Adding strictly correlated atoms to 11 sites of a honeycomb lattice

A finite lattice model has any number of atoms, at most one per site. Along two unit vectors at 60°, the sites are A (3,0), B (1,1), C (2,1), D (4,1), E (0,2), F (2,2), G (3,2), H (0,3), J (1,3), K (3,3), L (1,4):

      A
   B C   D
  E   F G
   H J   K
      L

The soft-core pair energy 200/(1 + r⁶/8) is rounded to w = 178, 46, 22, 5, 2, 1, 1 at squared distances r² = 1, 3, 4, 7, 9, 12, 13. For 0 ≤ x ≤ 1 the mean occupations are ρ = A x, B 0.3, C 0.4, D 0.2, E 0.2, F 0.4, G 0.3, H x, J 0.4, K 0.2, L 0.2. A plan is a mixture of configurations (lists of occupied sites) with these means, and V(x) is the least mean repulsion of any plan.

The pair energies are
   B   C  D   E   F   G   H   J   K   L
A 46 178 46   5  46  22   2   5   2   1
B    178  2 178  46   5  46  22   1   2
C        22  46 178  46  22  46   5   5
D             1  46 178   1   5  46   2
E                22   2 178  46   1   5
F                   178  46 178  46  46
G                         5  46 178  22
H                           178   2  46
J                                22 178
K                                    46

Lower bounds. For a potential u on the sites, let c be the least of repulsion minus summed u over the 2048 configurations. Averaging over a plan gives V(x) ≥ c + Σ u_i ρ_i(x), a line of slope u_A + u_H. Each u below is optimal at the stated x, and a configuration that attains c is in brackets.
1. At x = 0, u = (47, 47, 91, 47, 23, 155, 91, 47, 91, 47, 47) has c = 93 − 249 = −156 (AFL) and Σuρ = 209 + 94x, so V ≥ 53 + 94x.
2. At x = 1, u = (231, 138, 290, 93, 205, 226, 117, 318, 254, 50, 74) has c = 353 − 1034 = −681 (ABDHJ) and Σuρ = 468.9 + 549x, so V ≥ −212.1 + 549x.
3. Lines 1 and 2 cross at x ≈ 0.58, where u = (95, 138, 208, 50, 93, 232, 98, 135, 183, 50, 73) has c = 232 − 600 = −368 (ABFH) and Σuρ = 373.2 + 230x, so V ≥ 5.2 + 230x.
4. Lines 1 and 3 cross at x ≈ 0.35, where u = (69, 113, 157, 49, 75, 202, 93, 96, 140, 49, 52) has c = 98 − 371 = −273 (ABJK) and Σuρ = 306.4 + 165x, so V ≥ 33.4 + 165x.
5. Lines 2 and 3 cross at x ≈ 0.68, where u = (190, 138, 278, 50, 118, 211, 98, 224, 251, 50, 77) has c = 232 − 763 = −531 (ABFH) and Σuρ = 425.8 + 414x, so V ≥ −105.2 + 414x.
6. Lines 1 and 4 cross at x ≈ 0.28, where u = (53, 56, 100, 49, 34, 161, 93, 55, 99, 49, 52) has c = 122 − 297 = −175 (AEFK) and Σuρ = 225.5 + 108x, so V ≥ 50.5 + 108x.
7. Lines 3 and 4 cross at x ≈ 0.43, where u = (73, 116, 164, 50, 93, 210, 98, 135, 183, 50, 73) has c = 146 − 470 = −324 (ABGJ) and Σuρ = 340.2 + 208x, so V ≥ 16.2 + 208x.
8. Lines 2 and 5 cross at x ≈ 0.79, where u = (203, 138, 291, 65, 118, 224, 113, 226, 251, 50, 75) has c = 232 − 791 = −559 (ABFH) and Σuρ = 443.3 + 429x, so V ≥ −115.7 + 429x.
9. Lines 1 and 6 cross at x ≈ 0.18, where u = (51, 52, 96, 47, 28, 156, 91, 48, 92, 47, 48) has c = 73 − 235 = −162 (AEF) and Σuρ = 214.5 + 99x, so V ≥ 52.5 + 99x.
10. Lines 2 and 8 cross at x ≈ 0.80, where u = (227, 138, 290, 89, 205, 223, 113, 314, 251, 50, 75) has c = 232 − 902 = −670 (ABFH) and Σuρ = 464.7 + 541x, so V ≥ −205.3 + 541x.
11. Lines 6 and 9 cross at x ≈ 0.22, where u = (53, 54, 98, 49, 30, 159, 93, 51, 95, 49, 50) has c = 122 − 291 = −169 (AEFK) and Σuρ = 220.5 + 104x, so V ≥ 51.5 + 104x.

Upper bounds. At both ends, and wherever the highest line changes, a plan attains it:
x = 0: 0.2 CGL + 0.2 CJK + 0.2 EF + 0.1 BDJ + 0.1 BF + 0.1 BGJ + 0.1 DF costs 0.2·73 + 0.2·73 + 0.2·22 + 0.1·29 + 0.1·46 + 0.1·73 + 0.1·46 = 53.
Lines 1 and 9, x = 0.5/5 = 0.1: 0.2 EF + 0.1 AFL + 0.1 BDJ + 0.1 BFK + 0.1 BGJ + 0.1 CDJ + 0.1 CGH + 0.1 CGL + 0.1 CJK costs 0.2·22 + 0.1·93 + 0.1·29 + 0.1·93 + 0.1·73 + 0.1·73 + 0.1·73 + 0.1·73 + 0.1·73 = 62.4.
Lines 9 and 11, x = 1/5 = 0.2: 0.2 CGH + 0.2 CJK + 0.1 AEF + 0.1 AFL + 0.1 BDJ + 0.1 BFL + 0.1 BGJ + 0.1 DEF costs 0.2·73 + 0.2·73 + 0.1·73 + 0.1·93 + 0.1·29 + 0.1·94 + 0.1·73 + 0.1·69 = 72.3.
Lines 11 and 6, x = 1/4 = 0.25: 0.15 BFL + 0.15 CGH + 0.15 CJK + 0.1 AFH + 0.1 BGJ + 0.1 CDJ + 0.05 AEF + 0.05 AEFK + 0.05 AEGL + 0.05 BDJ + 0.05 DEF costs 0.15·94 + 0.15·73 + 0.15·73 + 0.1·94 + 0.1·73 + 0.1·73 + 0.05·73 + 0.05·122 + 0.05·57 + 0.05·29 + 0.05·69 = 77.5.
Lines 6 and 4, x = 17.1/57 = 0.3: 0.2 CGH + 0.1 AEFK + 0.1 AEFL + 0.1 AFH + 0.1 BDJ + 0.1 BFL + 0.1 BGJ + 0.1 CDJ + 0.1 CJK costs 0.2·73 + 0.1·122 + 0.1·125 + 0.1·94 + 0.1·29 + 0.1·94 + 0.1·73 + 0.1·73 + 0.1·73 = 82.9.
Lines 4 and 7, x = 17.2/43 = 0.4: 0.2 AEFL + 0.2 CGH + 0.1 ABJK + 0.1 AFH + 0.1 BDFH + 0.1 BGJ + 0.1 CDJ + 0.1 CJK costs 0.2·125 + 0.2·73 + 0.1·98 + 0.1·94 + 0.1·187 + 0.1·73 + 0.1·73 + 0.1·73 = 99.4.
Lines 7 and 3, x = 11/22 = 0.5: 0.2 ABGJ + 0.2 AFH + 0.1 AEFL + 0.1 BDFH + 0.1 CDHL + 0.1 CEJK + 0.1 CGH + 0.1 CJK costs 0.2·146 + 0.2·94 + 0.1·125 + 0.1·187 + 0.1·98 + 0.1·166 + 0.1·73 + 0.1·73 = 120.2.
Lines 3 and 5, x = 110.4/184 = 0.6: 0.2 ABGJ + 0.2 AFH + 0.1 ABFH + 0.1 AFHK + 0.1 CDEJ + 0.1 CDHL + 0.1 CEJK + 0.1 CGHL costs 0.2·146 + 0.2·94 + 0.1·232 + 0.1·144 + 0.1·166 + 0.1·98 + 0.1·166 + 0.1·146 = 143.2.
Lines 5 and 8, x = 10.5/15 = 0.7: 0.2 ABFH + 0.1 ABGJ + 0.1 ACHJK + 0.1 AEGJ + 0.1 AFH + 0.1 AFHK + 0.1 CDEJ + 0.1 CDHL + 0.1 CGHL costs 0.2·232 + 0.1·146 + 0.1·462 + 0.1·126 + 0.1·94 + 0.1·144 + 0.1·166 + 0.1·98 + 0.1·146 = 184.6.
Lines 8 and 10, x = 89.6/112 = 0.8: 0.3 ABFH + 0.2 AEGJ + 0.1 ACGHL + 0.1 ACHJK + 0.1 AFHK + 0.1 CDHJ + 0.1 CDHL costs 0.3·232 + 0.2·126 + 0.1·349 + 0.1·462 + 0.1·144 + 0.1·274 + 0.1·98 = 227.5.
Lines 10 and 2, x = 6.8/8 = 0.85: 0.25 ABFH + 0.15 AEGJ + 0.15 CDHJ + 0.1 ACGHL + 0.1 ACHJK + 0.1 AFHK + 0.05 ABGHL + 0.05 ACDHL + 0.05 AEFH costs 0.25·232 + 0.15·126 + 0.15·274 + 0.1·349 + 0.1·462 + 0.1·144 + 0.05·197 + 0.05·325 + 0.05·299 = 254.55.
x = 1: 0.2 ACGHL + 0.2 ACHJK + 0.2 AEFH + 0.1 ABDHJ + 0.1 ABFH + 0.1 ABGHJ + 0.1 ADFH costs 0.2·349 + 0.2·462 + 0.2·299 + 0.1·353 + 0.1·232 + 0.1·377 + 0.1·187 = 336.9.
Mixing neighbouring plans attains it in between, so V is exact throughout. Its greatest sag below its end-to-end chord is 80.14, and relative to that the largest gap was 39% with 2 lines, 19% with 3 or 4, 1.8% with 5 or 6, 1.7% with 7, 0.49% with 8, 0.47% with 9 and 0.14% with 10.

At a kink two potentials are optimal, so their difference stops a combination of counts n from fluctuating:
x | slope | in every optimal plan
0.1 | 94 → 99 | 5n(BCE) + 4n(A) + n(FHJL) = 6, and also n(ABCE) = 1
0.2 | 99 → 104 | 3n(FHJ) + 2n(ABCDEGKL) = 7
0.25 | 104 → 108 | 2n(EHJ) + n(BCFL) = 3
0.3 | 108 → 165 | 57n(BC) + 41n(EFHJ) + 16n(A) = 98, and also n(ABC) = 1
0.4 | 165 → 208 | 43n(J) + 39n(H) + 21n(L) + 18n(E) + 8n(F) + 7n(C) + 5n(G) + 4n(A) + 3n(B) + n(DK) = 51, and also n(EHJ) = 1
0.5 | 208 → 230 | 2n(C) + n(ABF) = 2
0.6 | 230 → 414 | 95n(A) + 89n(H) + 70n(C) + 68n(J) + 25n(E) + 4n(L) − 21n(F) = 163, and also n(AC) = 1
0.7 | 414 → 429 | 15n(DG) + 13n(ACF) + 2n(H) − 2n(L) = 28, and also n(ACDFG) = 2
0.8 | 429 → 541 | 88n(H) + 87n(E) + 24n(AD) − n(CF) = 111, and also n(AD) = 1
0.85 | 541 → 549 | 4n(ADGH) + 3n(FJ) − n(L) = 11, and also n(ADFGHJ) = 3
For any bias b between 230 and 414, V(x) − bx is least at x = 0.6. Of the slope's overall rise of 455, the kink where the total number is sharp carries 5 at x = 0.2 (three atoms).